Temple's inequality for the Bose–Hubbard model on a triangle

The bonds ⟨ij⟩ are 1–2, 1–3, 2–3. N bosons have H = −Σ t(bᵢ†bⱼ + bⱼ†bᵢ) + Σ U nᵢ(nᵢ − 1)/2. Enclose the lowest eigenvalue E₀ for
  (a) N = 4; t = 1; U = −1
  (b) N = 4; t = 1; U = 20
  (c) N = 4; t = 1; U = 6

Bounds on energies and overlaps are rounded outwards (lower ones down, upper ones up). Percentages come from the rounded numbers as printed.

(a) Use the symmetric wavefunction ψ of the N positions, labelled by the sites' occupations. A hop from a site with n bosons then carries a factor n. No off-diagonal element is positive, so by Perron–Frobenius some ground state is nonnegative and has every symmetry. Up to the site permutations (1 2 3) and (1 2), the amplitudes (with their weights) are ψ₁ on 400 (3), ψ₂ on 310 (24), ψ₃ on 220 (18), ψ₄ on 211 (36). The weight w counts the configurations that share an amplitude, times N!/Π nᵢ!. H is symmetric for the squared norm Σ wψ², and ⟨H⟩ = Σ wψ(Hψ)/Σ wψ². On the amplitudes, H acts as
  (Hψ)₁ = −6ψ₁ − 8ψ₂
  (Hψ)₂ = −ψ₁ − 4ψ₂ − 3ψ₃ − 3ψ₄
  (Hψ)₃ = −4ψ₂ − 2ψ₃ − 4ψ₄
  (Hψ)₄ = −2ψ₂ − 2ψ₃ − 5ψ₄

Delete row and column 2. What is left maps (1, 1, 1) to (−6, −6, −7), so none of its levels is below the smallest entry-by-entry ratio of the second vector to the first (Barta). By interlacing, the second level of these equations is at least β = −7. Then ⟨(H − E₀)(H − β)⟩ ≥ 0 gives E₀ ≥ ⟨H⟩ − σ²/(β − ⟨H⟩), for a state of variance σ² with ⟨H⟩ < β (Temple), while E₀ ≤ ⟨H⟩.

ψ = (2, 1, 1, 1) has Hψ = (−20, −12, −10, −9), and
  ⟨ψ|ψ⟩ = 12 + 24 + 18 + 36 = 90
  ⟨ψ|Hψ⟩ = −120 − 288 − 180 − 324 = −912
  ⟨Hψ|Hψ⟩ = 1200 + 3456 + 1800 + 2916 = 9372
So ⟨H⟩ = −912/90 = −152/15 ≤ −10.1333 and σ² = 9372/90 − (912/90)² ≈ 1.4489. In terms of the three sums, Temple's bound is (β⟨ψ|Hψ⟩ − ⟨Hψ|Hψ⟩)/(β⟨ψ|ψ⟩ − ⟨ψ|Hψ⟩), so E₀ ≥ [−7·(−912) − 9372]/[−7·90 + 912] = −498/47 ≥ −10.5958.

ψ = (11, 6, 5, 4) has Hψ = (−114, −62, −50, −42), and
  ⟨ψ|ψ⟩ = 363 + 864 + 450 + 576 = 2253
  ⟨ψ|Hψ⟩ = −3762 − 8928 − 4500 − 6048 = −23238
  ⟨Hψ|Hψ⟩ = 38988 + 92256 + 45000 + 63504 = 239748
So ⟨H⟩ = −23238/2253 = −7746/751 ≤ −10.3142 and σ² = 239748/2253 − (23238/2253)² ≈ 0.0291. Then E₀ ≥ [−7·(−23238) − 239748]/[−7·2253 + 23238] ≥ −10.3231. This state's squared overlap with the ground state is at least (β − ⟨H⟩)/(β − E₀) (Eckart), and so by the lower bound at least 0.997.

Hence −10.3231 ≤ E₀ ≤ −10.3142, a gap of 0.21% of the trial energy's depth below the best unsymmetrized configuration (at −6). Numerically (uncertified) E₀ ≈ −10.31719, so the lower bound has 66% of the slack.

(b) Now
  (Hψ)₁ = 120ψ₁ − 8ψ₂
  (Hψ)₂ = −ψ₁ + 59ψ₂ − 3ψ₃ − 3ψ₄
  (Hψ)₃ = −4ψ₂ + 40ψ₃ − 4ψ₄
  (Hψ)₄ = −2ψ₂ − 2ψ₃ + 16ψ₄

Delete row and column 4. What is left maps (1, 1, 5) to (112, 43, 196), so β = 196/5.

ψ = (0, 0, 1, 4) has Hψ = (0, −15, 24, 62), and
  ⟨ψ|ψ⟩ = 18 + 576 = 594
  ⟨ψ|Hψ⟩ = 432 + 8928 = 9360
  ⟨Hψ|Hψ⟩ = 5400 + 10368 + 138384 = 154152
So ⟨H⟩ = 9360/594 = 520/33 ≤ 15.7576 and σ² = 154152/594 − (9360/594)² ≈ 11.2140. Then E₀ ≥ [(196/5)·9360 − 154152]/[(196/5)·594 − 9360] ≥ 15.2792.

ψ = (0, 1, 2, 12) has Hψ = (−8, 17, 28, 186), and
  ⟨ψ|ψ⟩ = 24 + 72 + 5184 = 5280
  ⟨ψ|Hψ⟩ = 408 + 1008 + 80352 = 81768
  ⟨Hψ|Hψ⟩ = 192 + 6936 + 14112 + 1245456 = 1266696
So ⟨H⟩ = 81768/5280 = 3407/220 ≤ 15.4864 and σ² = 1266696/5280 − (81768/5280)² ≈ 0.0771. Then E₀ ≥ [(196/5)·81768 − 1266696]/[(196/5)·5280 − 81768] ≥ 15.4831. This state's squared overlap with the ground state is at least 0.999.

Hence 15.4831 ≤ E₀ ≤ 15.4864, a gap of 0.073% of the trial energy's depth below the best unsymmetrized configuration (at 20). Numerically E₀ ≈ 15.48467, so the upper bound has 52% of the slack.

(c) Now
  (Hψ)₁ = 36ψ₁ − 8ψ₂
  (Hψ)₂ = −ψ₁ + 17ψ₂ − 3ψ₃ − 3ψ₄
  (Hψ)₃ = −4ψ₂ + 12ψ₃ − 4ψ₄
  (Hψ)₄ = −2ψ₂ − 2ψ₃ + 2ψ₄

Delete row and column 4. What is left maps (1, 1, 2) to (28, 10, 20), so β = 10.

ψ = (0, 1, 2, 4) has Hψ = (−8, −1, 4, 2), and
  ⟨ψ|ψ⟩ = 24 + 72 + 576 = 672
  ⟨ψ|Hψ⟩ = −24 + 144 + 288 = 408
  ⟨Hψ|Hψ⟩ = 192 + 24 + 288 + 144 = 648
So ⟨H⟩ = 408/672 = 17/28 ≤ 0.6072 and σ² = 648/672 − (408/672)² ≈ 0.5957. Then E₀ ≥ [10·408 − 648]/[10·672 − 408] = 143/263 ≥ 0.5437.

ψ = (1, 4, 7, 15) has Hψ = (4, 1, 8, 8), and
  ⟨ψ|ψ⟩ = 3 + 384 + 882 + 8100 = 9369
  ⟨ψ|Hψ⟩ = 12 + 96 + 1008 + 4320 = 5436
  ⟨Hψ|Hψ⟩ = 48 + 24 + 1152 + 2304 = 3528
So ⟨H⟩ = 5436/9369 = 604/1041 ≤ 0.5803 and σ² = 3528/9369 − (5436/9369)² ≈ 0.0399. Then E₀ ≥ [10·5436 − 3528]/[10·9369 − 5436] = 2824/4903 ≥ 0.5759. This state's squared overlap with the ground state is at least 0.999.

Hence 0.5759 ≤ E₀ ≤ 0.5803, a gap of 0.081% of the trial energy's depth below the best unsymmetrized configuration (at 6). Numerically E₀ ≈ 0.57747, so the upper bound has 64% of the slack.